Which importance score picks the best cubic operators

Example 1: thiozone with its S2–S3 bond stretched to 3.45 Å, in 6-31G

Thiozone (S₃, SMILES S=S=S, with its heavy atoms numbered from the left), with its S2–S3 bond stretched from 1.93 to 3.45 Å. Its nuclei are fixed at these points, in Å:
S1 0.201 −2.057 0
S2 −0.923 −0.488 0
S3 0.721 2.545 0
We keep 18 electrons in 24 localized RHF/6-31G orbitals, and freeze 30 core electrons. Filled in Hartree–Fock: 1 = s(S1), 2 = p(S1), 3 = σ(S1–S2), 4 = πz(S1–S2), 5 = s(S2), 6 = p(S2), 7 = s(S3), 8 = p(S3), 9 = pz(S3). Empty: 10 = σ*(S1–S2), 11 = πz*(S1–S2), 12 = p′(S3). Outer (empty, and beyond the valence shells): 13–16 = s, px, py, pz on S1; 17–20 = s, px, py, pz on S2; 21–24 = s, px, py, pz on S3.

H is the Hamiltonian in these orbitals, defined by its integrals rounded to doubles, and E₀ is its lowest singlet energy, in this finite basis and not the continuum. Energies are in millihartree, measured from the Hartree–Fock energy, rounded to −1192.29100 hartree. Hartree–Fock means the solution that our iterations reach, which need not be the lowest. Bounds are proved, rounding errors included, and other numbers are only computed. The bounds are rounded outwards, and the windows between them come from the printed numbers. A solve can stop short of its optimum, usually by under 0.1 millihartree, so two solves of the same program can differ slightly.

A lower bound L comes from a semidefinite program that writes H − L as a sum of squares, plus terms that vanish at this electron number and spin. The P, Q and G conditions supply the squares O†O in which O is a sum of terms a_p a_q (P), of terms a†_p a†_q (Q), or of terms a†_p a_q and a constant (G). The T2′ condition supplies (C + u)†(C + u) + (C + v)(C + v)†, whose three-body parts cancel. Here C is a sum of cubic terms a†_p a_q a_r, and u and v are sums of single annihilators. We use the doublet part of T2′, in which C has spin ½ and is a sum of terms E_pq a_r, where E_pq = a†_p↑ a_q↑ + a†_p↓ a_q↓. The dual program minimizes the energy over one- and two-electron density matrices that give the vanishing terms a zero mean and no allowed square a negative one. No real state need have these relaxed density matrices. A square's mean is a quadratic form in its coefficients, so each condition says that this form's matrix has no negative eigenvalue. To write it, we normal-order the terms with respect to Hartree–Fock, and count distinct products of spin-orbital operators as orthonormal.

An upper bound comes from a trial state, for which we try two or more choices of orbitals and starting point, suggested by a rough solve with T2′, and keep the most promising. Apart from the bound, we compute the state's second-order perturbation correction, from a random sample of its terms if there are too many to sum.

A selected-CI trial state of about 1 million determinants in localized orbitals gives E₀ ≤ −261.3, and second-order perturbation theory would lower its energy by 1.5. P, Q and G give E₀ ≥ −327.8, so the window between the bounds is 66.5 wide.

The whole T2′ matrix has rows for 24³ = 13824 index triples pqr. It gives E₀ ≥ −268.7, a window of 7.4. We now start from no triples, and add them in batches. In each round every score below proposes the remaining triples that it ranks highest, we solve with each proposal, and we keep the one that gains most. The batches' sizes are drawn at random, first as 2% to 4% of all triples and then as 45% to 90% of those that we have, and rounded to one figure. We stop once we have 97% of the whole matrix's gain, or when the next batch, before rounding, would take us past 70% of its triples. The triples pqr and prq go together, with the larger of their scores. We work out the scores with energies in hartree, and add 10⁻⁷ d_p d_q d_r to break ties. Here d_p is how far the trial state's occupation of p lies from Hartree–Fock's, and Γ_ps,qr = Σ_στ ⟨a†_pσ a†_sτ a_rτ a_qσ⟩ is the two-electron density matrix.
- product: d_p d_q d_r.
- occupied indices: how many of p, q and r are occupied in Hartree–Fock.
- integrals: the sum of (pq|sr)² over s ≠ r.
- relaxed Γ: the sum of Γ_ps,qr² over s in the present relaxed density matrices, for p and s different from q and r.
- trial Γ: the sum of Γ_ps,qr² over s in the trial state, for p and s different from q and r.
- discrepancy: the sum over s of the squared difference between the present relaxed Γ_ps,qr and the trial state's.
- weighted eigenvectors: the triple's diagonal element in the whole T2′ matrix at the present relaxed density matrices, times its squared coefficient in the ten lowest eigenvectors, each weighted by the size of its eigenvalue, and averaged over pqr and prq.

In order of the orbitals, d = 0.019, 0.483, 0.040, 0.047, 0.019, 0.478, 0.010, 1.004, 0.013, 0.053, 1.028, 0.941, 0.008, 0.008, 0.006, 0.010, 0.008, 0.007, 0.005, 0.010, 0.007, 0.005, 0.005, 0.012.

Before trying a change, we find the lowest and the fifth-lowest eigenvalue of the enlarged T2′ matrix at the present relaxed density matrices, in thousandths. A negative eigenvalue is a violation, and any above −0.05 is shown as 0. For each proposal we also give its two highest triples, and its commonest patterns. A pattern such as e†ff says that p is an empty valence orbital and q and r are filled, and o is outer.

Round 1, with a batch of at most 500 triples.
score | highest triples | patterns | lowest eigenvalue | fifth
product | (11,11,11) (8,11,11) | f†fe 27%, e†fe 19%, f†ff 16% | −38.6 | −16.1
occupied indices | (8,8,8) (2,8,8) | f†ff 100% | −2.1 | −0.4
integrals | (1,11,1) (5,11,5) | f†fo 23%, o†fo 16%, f†ff 13% | −14.8 | −4.3
relaxed Γ | (9,12,11) (6,12,11) | o†ff 20%, f†oo 19%, e†ff 15% | −14.3 | −7.1
trial Γ | (4,11,10) (3,10,10) | o†ff 21%, f†oo 20%, f†eo 13% | −13.3 | −5.3
discrepancy | (7,9,7) (1,9,1) | f†ff 26%, f†fe 24%, e†ff 17% | −41.3 | −15.9
weighted eigenvectors | (11,11,6) (11,11,4) | f†ff 19%, f†fe 16%, e†ff 14% | −47.3 | −23.4
Gains (here and below, from the unrounded bounds), largest first: weighted eigenvectors 6.6, relaxed Γ 6.3, trial Γ 5.6, integrals 4.4, discrepancy 2.6, product 0.55, occupied indices 0.03.
The best proposal makes 499 triples and gives E₀ ≥ −321.2, a window of 59.9.

Round 2, with a batch of at most 400 triples.
score | highest triples | patterns | lowest eigenvalue | fifth
product | (8,11,11) (11,8,8) | f†fe 28%, f†ff 19%, e†ff 14% | −8.2 | −3.8
occupied indices | (8,8,8) (2,8,8) | f†ff 100% | −5.3 | −2.6
integrals | (1,11,1) (5,11,5) | f†fo 25%, o†fo 21%, o†oo 12% | −9.2 | −4.8
relaxed Γ | (24,9,8) (21,8,7) | o†ff 24%, f†eo 18%, f†oo 15% | −16.1 | −9.4
trial Γ | (24,9,9) (9,24,24) | o†ff 28%, f†eo 17%, f†oo 17% | −12.2 | −7.4
discrepancy | (7,9,7) (5,9,5) | f†ff 21%, f†fe 20%, f†fo 17% | −14.5 | −6.7
weighted eigenvectors | (6,11,9) (12,11,9) | f†eo 22%, f†fe 16%, f†fo 10% | −26.4 | −13.7
Gains, largest first: relaxed Γ 15.5, trial Γ 12.7, weighted eigenvectors 12.6, integrals 9.2, discrepancy 5.8, product 1.1, occupied indices 0.92.
The best proposal makes 898 triples and gives E₀ ≥ −305.7, a window of 44.4.

Round 3, with a batch of at most 600 triples.
score | highest triples | patterns | lowest eigenvalue | fifth
product | (8,11,11) (11,8,8) | f†fe 19%, f†ff 14%, e†eo 10% | −7.3 | −3.8
occupied indices | (8,8,8) (2,8,8) | f†ff 100% | −8.9 | −6.6
integrals | (1,11,1) (5,11,5) | o†fo 26%, f†fo 20%, o†oo 16% | −13.8 | −6.6
relaxed Γ | (23,8,8) (9,8,4) | o†ff 22%, f†eo 15%, f†oo 12% | −11.8 | −6.6
trial Γ | (2,17,6) (9,24,12) | o†ff 21%, f†fo 20%, f†oo 15% | −8.2 | −4.2
discrepancy | (7,9,7) (5,9,5) | f†fo 22%, f†ff 20%, f†fe 15% | −14.4 | −8.1
weighted eigenvectors | (23,12,12) (2,9,8) | f†ff 19%, f†fo 17%, f†eo 13% | −23.1 | −13.1
Gains, largest first: integrals 16.9, weighted eigenvectors 14.1, discrepancy 10.3, relaxed Γ 10.2, trial Γ 8.6, occupied indices 6.5, product 2.4.
The best proposal makes 1498 triples and gives E₀ ≥ −288.8, a window of 27.5.

Round 4, with a batch of at most 1000 triples.
score | highest triples | patterns | lowest eigenvalue | fifth
product | (8,11,11) (11,8,8) | e†fo 13%, f†fe 12%, f†eo 12% | −11.1 | −5.0
occupied indices | (2,8,8) (6,8,8) | f†ff 57%, f†fo 16%, f†fe 13% | −7.1 | −5.1
integrals | (4,12,4) (14,15,14) | o†oo 20%, f†fo 18%, o†fo 17% | −8.6 | −3.9
relaxed Γ | (23,8,8) (11,9,5) | o†ff 22%, f†oo 16%, f†eo 13% | −10.2 | −5.6
trial Γ | (2,17,6) (24,9,6) | f†oo 20%, o†ff 18%, f†fo 16% | −6.7 | −3.6
discrepancy | (5,9,5) (1,9,1) | o†ff 20%, f†fo 17%, f†ff 13% | −12.2 | −6.8
weighted eigenvectors | (11,24,11) (10,11,11) | f†ff 17%, f†fo 16%, f†eo 11% | −15.2 | −9.8
Gains, largest first: relaxed Γ 10.0, trial Γ 8.9, integrals 8.3, weighted eigenvectors 7.8, discrepancy 6.8, product 4.0, occupied indices 3.8.
The best proposal makes 2498 triples and gives E₀ ≥ −278.8, a window of 17.5.

Round 5, with a batch of at most 1000 triples.
score | highest triples | patterns | lowest eigenvalue | fifth
product | (8,11,11) (11,8,8) | f†fo 16%, f†ff 14%, f†fe 14% | −6.0 | −2.4
occupied indices | (2,8,2) (8,2,2) | f†ff 51%, f†fe 18%, f†fo 18% | −5.5 | −2.9
integrals | (4,12,4) (14,15,14) | o†oo 23%, o†fo 19%, f†fo 19% | −5.0 | −2.9
relaxed Γ | (20,12,4) (7,11,9) | f†oo 21%, o†ff 19%, f†fo 13% | −4.4 | −2.5
trial Γ | (2,24,12) (6,22,2) | f†oo 22%, f†fo 17%, f†eo 12% | −2.3 | −1.5
discrepancy | (5,9,5) (1,9,1) | f†fo 22%, o†ff 18%, f†ff 11% | −6.0 | −4.1
weighted eigenvectors | (8,6,6) (8,6,2) | f†fo 28%, f†ff 19%, f†fe 11% | −8.6 | −6.1
Gains, largest first: integrals 4.6, weighted eigenvectors 4.0, trial Γ 3.9, relaxed Γ 3.3, discrepancy 2.5, occupied indices 2.3, product 2.1.
The best proposal makes 3497 triples and gives E₀ ≥ −274.2, a window of 12.9.

Round 6, with a batch of at most 3000 triples.
score | highest triples | patterns | lowest eigenvalue | fifth
product | (8,11,11) (11,8,8) | f†fo 19%, e†fo 13%, o†fe 11% | −5.7 | −3.3
occupied indices | (2,8,2) (8,2,2) | f†fo 50%, o†ff 21%, f†ff 15% | −3.7 | −2.6
integrals | (12,19,7) (3,16,1) | o†fo 25%, o†oo 18%, f†fo 13% | −4.9 | −2.3
relaxed Γ | (20,12,4) (12,24,20) | f†oo 23%, o†ff 17%, f†fo 15% | −5.7 | −2.9
trial Γ | (2,24,12) (6,22,2) | f†oo 19%, f†fo 15%, o†ff 12% | −3.1 | −2.0
discrepancy | (5,9,5) (1,9,1) | f†fo 18%, o†ff 17%, f†oo 16% | −5.8 | −3.4
weighted eigenvectors | (11,24,11) (12,11,11) | f†fo 21%, f†ff 11% | −6.2 | −4.5
Gains, largest first: integrals 4.0, weighted eigenvectors 4.0, trial Γ 3.9, relaxed Γ 3.7, discrepancy 3.6, product 3.2, occupied indices 2.3.
The best proposal makes 6497 triples and gives E₀ ≥ −270.2, a window of 8.9.

So 47% of the triples gain 57.6 of the possible 59.1, or 97%.

Example 2: hydrogen thioperoxide with its S–O–H3 angle at 140°, in 6-31G

The definitions and methods carry over from above, with every symbol now referring to this example.

Hydrogen thioperoxide (H₂OS, SMILES OS), with its S–O–H3 angle set to 140°. Its nuclei are fixed at these points, in Å:
O 0.418 −0.17 −0.964
S −0.281 0.032 0.528
H3 1.231 −0.504 −1.36
H4 −0.076 1.359 0.63
We keep 14 electrons in 20 localized RHF/6-31G orbitals, and freeze 12 core electrons. Filled in Hartree–Fock: 1 = sp(O), 2 = p(O), 3 = σ(O–S), 4 = σ(O–H3), 5 = sp(S), 6 = p(S), 7 = σ(S–H4). Empty: 8 = σ*(O–S), 9 = σ*(O–H3), 10 = σ*(S–H4). Outer (empty, and beyond the valence shells): 11–14 = s, px, py, pz on O; 15–18 = s, px, py, pz on S; 19 = s on H3; 20 = s on H4.

Energies are in millihartree, measured from the Hartree–Fock energy, rounded to −473.39723 hartree.

A selected-CI trial state of about 1 million determinants in localized orbitals gives E₀ ≤ −193.8, and second-order perturbation theory would lower its energy by 0.46. P, Q and G give E₀ ≥ −239.6, so the window between the bounds is 45.8 wide.

The whole T2′ matrix has rows for 20³ = 8000 index triples pqr. It gives E₀ ≥ −195.5, a window of 1.7. We now start from no triples, and add them in batches.
- median change: the median of d_p, d_q and d_r.
- occupied annihilators: how many of q and r are occupied in Hartree–Fock.
- exchange: the exchange integral (pq|qp) times d_r.

In order of the orbitals, d = 0.021, 0.023, 0.039, 0.024, 0.022, 0.018, 0.031, 0.046, 0.024, 0.035, 0.006, 0.010, 0.016, 0.009, 0.007, 0.010, 0.005, 0.005, 0.002, 0.002.

Round 1, with a batch of at most 200 triples.
score | highest triples | patterns | lowest eigenvalue | fifth
median change | (8,8,8) (3,8,8) | f†fe 15%, e†fe 11%, e†eo 10% | 0 | 0
occupied annihilators | (8,3,3) (3,3,3) | f†ff 55%, e†ff 43% | −0.5 | 0
exchange | (1,8,1) (4,8,4) | f†ff 32%, f†fe 20%, o†eo 17% | −1.5 | 0
integrals | (1,8,1) (2,8,2) | f†fo 18%, f†ff 15%, o†fo 15% | −1.2 | 0
relaxed Γ | (7,10,10) (10,7,7) | e†ff 28%, o†ff 24%, f†eo 21% | −3.9 | −0.8
weighted eigenvectors | (7,10,10) (10,7,7) | e†ff 19%, f†eo 18%, f†oo 17% | −7.1 | −2.7
Gains (here and below, from the unrounded bounds), largest first: weighted eigenvectors 2.1, relaxed Γ 0.78, integrals 0.16, exchange 0.08, median change 0.00, occupied annihilators 0.00.
The best proposal makes 199 triples and gives E₀ ≥ −237.5, a window of 43.7.

Round 2, with a batch of at most 100 triples.
score | highest triples | patterns | lowest eigenvalue | fifth
median change | (10,8,8) (8,8,7) | f†fe 26%, e†eo 20%, e†fe 18% | −2.1 | −1.2
occupied annihilators | (3,3,3) (10,3,3) | f†ff 58%, e†ff 41% | −1.4 | −0.8
exchange | (1,8,1) (4,8,4) | f†ff 31%, f†fe 24%, o†eo 22% | −3.4 | −1.9
integrals | (1,8,1) (2,8,2) | f†fo 32%, f†ff 22%, o†eo 16% | −2.7 | −1.0
relaxed Γ | (9,4,2) (13,2,1) | o†ff 47%, f†eo 22%, e†ff 20% | −2.9 | −1.8
weighted eigenvectors | (9,4,2) (10,2,2) | f†eo 32%, o†ff 22%, f†ff 14% | −4.9 | −1.9
Gains, largest first: weighted eigenvectors 3.1, relaxed Γ 2.1, integrals 2.0, exchange 1.9, median change 1.1, occupied annihilators 0.69.
The best proposal makes 298 triples and gives E₀ ≥ −234.4, a window of 40.6.

Round 3, with a batch of at most 300 triples.
score | highest triples | patterns | lowest eigenvalue | fifth
median change | (10,8,8) (8,8,7) | e†fe 19%, f†fe 17%, e†eo 13% | −3.5 | −2.6
occupied annihilators | (3,3,3) (10,3,3) | f†ff 67%, e†ff 28% | −3.1 | −2.3
exchange | (1,8,1) (4,8,4) | o†fo 33%, f†ff 20%, o†eo 17% | −4.5 | −3.2
integrals | (1,8,1) (2,8,2) | f†fo 19%, o†fo 15%, f†ff 11% | −4.7 | −2.8
relaxed Γ | (3,12,8) (8,6,3) | o†ff 36%, f†eo 30%, f†oo 16% | −5.7 | −3.7
weighted eigenvectors | (9,3,1) (6,18,18) | f†eo 26%, o†ff 17%, f†oo 17% | −7.3 | −5.1
Gains, largest first: weighted eigenvectors 11.6, relaxed Γ 10.4, integrals 6.9, exchange 5.3, median change 3.3, occupied annihilators 2.9.
The best proposal makes 597 triples and gives E₀ ≥ −222.9, a window of 29.1.

Round 4, with a batch of at most 300 triples.
score | highest triples | patterns | lowest eigenvalue | fifth
median change | (8,8,2) (8,13,8) | e†eo 19%, f†fe 15%, e†fe 14% | −2.4 | −1.4
occupied annihilators | (7,3,3) (3,7,7) | f†ff 70%, e†ff 22% | −2.0 | −1.2
exchange | (1,8,1) (4,8,4) | o†fo 42%, o†eo 20%, f†fo 11% | −2.0 | −1.4
integrals | (1,8,1) (4,8,4) | f†fo 24%, o†fo 15%, o†oo 12% | −2.3 | −1.5
relaxed Γ | (15,6,5) (8,6,5) | o†ff 41%, f†eo 23%, f†oo 13% | −2.8 | −1.7
weighted eigenvectors | (3,4,4) (3,6,3) | f†eo 22%, f†fe 16%, f†ff 13% | −3.5 | −2.4
Gains, largest first: relaxed Γ 7.4, weighted eigenvectors 6.8, integrals 5.7, exchange 3.7, occupied annihilators 3.1, median change 2.9.
The best proposal makes 897 triples and gives E₀ ≥ −215.5, a window of 21.7.

Round 5, with a batch of at most 500 triples.
score | highest triples | patterns | lowest eigenvalue | fifth
median change | (8,8,2) (8,13,8) | f†fe 18%, e†eo 16%, o†fe 10% | −3.0 | −1.9
occupied annihilators | (7,3,3) (3,7,7) | f†ff 55%, o†ff 38% | −2.5 | −1.7
exchange | (1,8,1) (4,8,4) | o†fo 28%, f†fo 18%, o†oo 13% | −2.5 | −1.7
integrals | (1,8,1) (4,8,4) | f†fo 26%, o†fo 18%, o†oo 13% | −2.9 | −2.0
relaxed Γ | (9,7,4) (1,13,10) | o†ff 32%, f†oo 25%, f†eo 18% | −2.2 | −1.3
weighted eigenvectors | (3,4,4) (13,8,8) | f†ff 24%, f†fe 17%, e†eo 11% | −4.1 | −3.1
Gains, largest first: integrals 6.9, weighted eigenvectors 6.7, exchange 5.3, relaxed Γ 5.0, occupied annihilators 4.6, median change 3.4.
The best proposal makes 1396 triples and gives E₀ ≥ −208.6, a window of 14.8.

Round 6, with a batch of at most 1000 triples.
score | highest triples | patterns | lowest eigenvalue | fifth
median change | (13,8,8) (12,8,8) | f†fe 17%, e†eo 13%, o†fe 12% | −3.1 | −2.0
occupied annihilators | (7,3,3) (3,7,7) | o†ff 27%, f†ff 25%, f†fe 22% | −2.9 | −2.2
exchange | (20,20,8) (9,9,7) | o†fo 19%, f†fo 12%, f†fe 11% | −2.5 | −1.8
integrals | (18,18,8) (18,18,3) | o†fo 16%, o†oo 16%, f†fo 13% | −2.8 | −2.1
relaxed Γ | (14,5,1) (9,7,4) | f†oo 38%, o†ff 24%, f†eo 17% | −2.3 | −1.7
weighted eigenvectors | (13,8,8) (5,8,3) | f†ff 19%, f†fe 14%, f†oo 12% | −4.3 | −3.1
Gains, largest first: weighted eigenvectors 7.6, occupied annihilators 6.7, integrals 6.3, relaxed Γ 6.3, exchange 5.4, median change 5.1.
The best proposal makes 2395 triples and gives E₀ ≥ −201.0, a window of 7.2.

Round 7, with a batch of at most 2000 triples.
score | highest triples | patterns | lowest eigenvalue | fifth
median change | (8,20,8) (20,8,8) | f†fo 35%, e†fo 17%, o†fe 15% | −1.2 | −0.9
occupied annihilators | (8,7,4) (7,4,3) | f†fo 31%, o†fo 17%, e†fo 15% | −1.3 | −1.0
exchange | (20,20,8) (20,20,3) | o†fo 23%, f†fo 18%, o†eo 12% | −1.5 | −1.0
integrals | (18,18,3) (13,15,13) | o†fo 24%, o†oo 19%, f†fo 14% | −1.5 | −1.1
relaxed Γ | (13,6,2) (16,6,2) | f†oo 22%, f†fo 18%, o†fo 12% | −1.2 | −1.0
weighted eigenvectors | (6,7,7) (16,15,5) | o†fo 17%, f†fo 12%, f†oo 12% | −1.7 | −1.3
Gains, largest first: weighted eigenvectors 4.5, relaxed Γ 4.1, occupied annihilators 3.7, exchange 3.7, integrals 3.6, median change 3.5.
The best proposal makes 4394 triples and gives E₀ ≥ −196.4, a window of 2.6.

So 55% of the triples gain 43.2 of the possible 44.1, or 98%.